Bounds on the spin states of ions of spin 1/2 and 1 joined by two ligands at 80°

The cluster has seven orbitals and 11 electrons, with model parameters in eV:
- ion A: orbital d₁ at ε = −1; U = 3
- ligands L and M: orbitals x and y at ε = −8; U = 4, J = 0.8
- ion B: orbitals d₁ and d₂ at ε = −3; U = 3, J = 0.5
Each atom has Σ εᵢnᵢ + U Σ nᵢ↑nᵢ↓, plus Kanamori's (U − 5J/2)nᵢnⱼ − 2J Sᵢ·Sⱼ + J(c†ᵢ↑c†ᵢ↓cⱼ↓cⱼ↑ + h.c.) for each pair of its orbitals. The hopping −t Σσ (c†ᵢσ cⱼσ + h.c.) has t = 0.96 for A(d₁)–L(x) and A(d₁)–M(x); t = −0.96 for B(d₁)–L(x) and B(d₁)–M(x); t = 1.15 for A(d₁)–L(y), B(d₁)–L(y), A(d₁)–M(y) and B(d₁)–M(y); t = 0.1 for A(d₁)–B(d₁).

E(S) is this finite model's lowest energy with total spin S, measured from −37.5 eV, the rounded minimum without hopping. Which spin is lowest, and how much of the Hilbert space does a proof need?

Bounds are rounded outwards (lower ones down, upper ones up, after a tiny safety margin that can shift even round values). Unless stated otherwise, differences and percentages come from the printed numbers.

Write n(s) for an atom with n electrons and spin s. The atomic multiplets used below are
- A: 0(0) at 0; 1(1/2) at −1; 2(0) at 1
- L and M: 2(1) at −14.4; 2(0) at −12.8; 3(1/2) at −16; 4(0) at −16
- B: 2(1) at −4.5; 2(0) at −3.5 and −2.5; 3(1/2) at −2.5; 4(0) at 1

Sort the states of spin S into classes by the multiplet on each atom, merging classes that differ by a symmetry of the bond pattern. If a state's parts have lengths xₖ, then ⟨H⟩ ≥ Σ fₖxₖ² − 2Σ τₖₗxₖxₗ, where fₖ is class k's atomic energy and τₖₗ, for l < k, is the norm of the hopping between two classes. So this comparison matrix's lowest eigenvalue bounds E(S) from below. H also conserves the parity of the electron count in each of {A(d₁), L(x), L(y), M(x), M(y), B(d₁)} and B(d₂), so each parity sector can have its own matrix, and E(S) is at least the least of their bounds. Numerically a lowest state lies in (odd, even) for S = 1/2 and (even, odd) for S = 3/2. There the matrix has 20 classes for S = 1/2 and five classes for S = 3/2, of which the table lists the main ones.

class | A L M B | f | τ to earlier rows, S = 1/2 | τ to earlier rows, S = 3/2 | x² at the bound, S = 1/2 | true weight
1 | 1(1/2) 4(0) 4(0) 2(1) | 0 | no such state | – | – | –
2 | 1(1/2) 4(0) 4(0) 2(0) | 1 | – | no such state | 0.101 | 0.218
3 | 1(1/2) 4(0) 3(1/2) 3(1/2) | 2 | 2.12 to 2 | 2.12 to 1 | 0.394 | 0.373
4 | 1(1/2) 4(0) 4(0) 2(0) | 2 | 2.12 to 3 | no such state | 0.067 | 0.116
5 | 2(0) 4(0) 3(1/2) 2(1) | 2 | no such state | 2.12 to 1, 0.100 to 3 | – | –
6 | 0(0) 4(0) 4(0) 3(1/2) | 3 | 0.0707 to 2, 3.00 to 3, 0.0707 to 4 | no such state | 0.083 | 0.004
7 | 2(0) 4(0) 3(1/2) 2(0) | 3 | 2.12 to 2, 0.100 to 3 | no such state | 0.052 | 0.079
8 | 2(0) 3(1/2) 3(1/2) 3(1/2) | 4 | 2.12 to 3, 1.83 to 7 | 2.12 to 3, 2.12 to 5 | 0.086 | 0.072
9 | 2(0) 4(0) 3(1/2) 2(0) | 4 | 0.100 to 3, 2.12 to 4, 1.83 to 8 | no such state | 0.035 | 0.041
10 | 1(1/2) 3(1/2) 3(1/2) 4(0) | 5.5 | 2.12 to 3, 0.100 to 8 | no such state | 0.046 | 0.030
11 | 2(0) 4(0) 2(1) 3(1/2) | 5.6 | 1.50 to 3, 1.30 to 7, 1.30 to 9 | 1.50 to 3, 1.50 to 5 | 0.028 | 0.033
12 | 0(0) 4(0) 3(1/2) 4(0) | 6.5 | 0.141 to 3, 2.12 to 6, 2.59 to 10 | no such state | 0.022 | 0.0007
13 | 1(1/2) 4(0) 2(1) 4(0) | 7.1 | 1.50 to 3, 0.100 to 11, 1.83 to 12 | no such state | 0.015 | 0.0003
14 | 2(0) 4(0) 2(0) 3(1/2) | 7.2 | 1.50 to 3, 0.749 to 7, 0.749 to 9 | no such state | 0.014 | 0.008
the rest | … | … | … | … | 0.057 | 0.025

With their entries unrounded, the whole matrices' lowest eigenvalues are at least −4.782 and −2.955. Next, keep all states below a cut in f. Alone they give an upper bound. Keeping their coupling to the rest, whose own block is replaced by floors from its comparison matrix, gives a lower bound. For S = 1/2 the cuts keep 1, 24, 68 and 94 of 112 states. The last row is a verified diagonalization, and the others took 0.2 s in all.

method | E(1/2) | E(3/2)
classes by charge alone | ≥ −5.113 | ≥ −3.285
classes by multiplet | ≥ −5.660 | ≥ −3.285
classes by multiplet and parity | ≥ −4.782 | ≥ −2.955
cut at 1 eV | [−4.782, 0.001] | [−2.955, 0.001]
cut at 3 eV | [−4.334, −2.156] | [−2.625, −2.165]
cut at 6 eV | [−3.088, −2.667] | [−2.625, −2.624]
cut at 10 eV | [−3.015, −2.877] | [−2.625, −2.624]
all states | [−3.0116, −3.0115] | [−2.6248, −2.6247]

For S = 1/2 the multiplet bound in the sector shown misses the last row's upper end by 1.7705 eV, or 59% of |E(1/2)|, which measures the gain from hopping. Making the true state's couplings between classes all negative accounts for 2% of the unrounded slack; that part is interference around loops of classes. Finer classes needn't help: for S = 1/2, splitting the charge classes by multiplet lowers the bound. The ground state is a doublet, and the quartet is 386.7 to 386.9 meV higher. Given its upper bound, the rows down to classes by multiplet and parity already exclude the other spin shown.

With every hopping scaled, the bound by multiplet and parity and a numerical eigenvector give these brackets.

factor | E(1/2) | E(3/2) | width/|E(1/2)|
0.25 | [−0.321, −0.260] | [−0.272, −0.261] | 23%
0.5 | [−1.386, −0.892] | [−0.975, −0.897] | 55%
1.5 | [−8.880, −5.891] | [−5.183, −4.563] | 51%
2 | [−13.108, −8.893] | [−7.491, −6.578] | 47%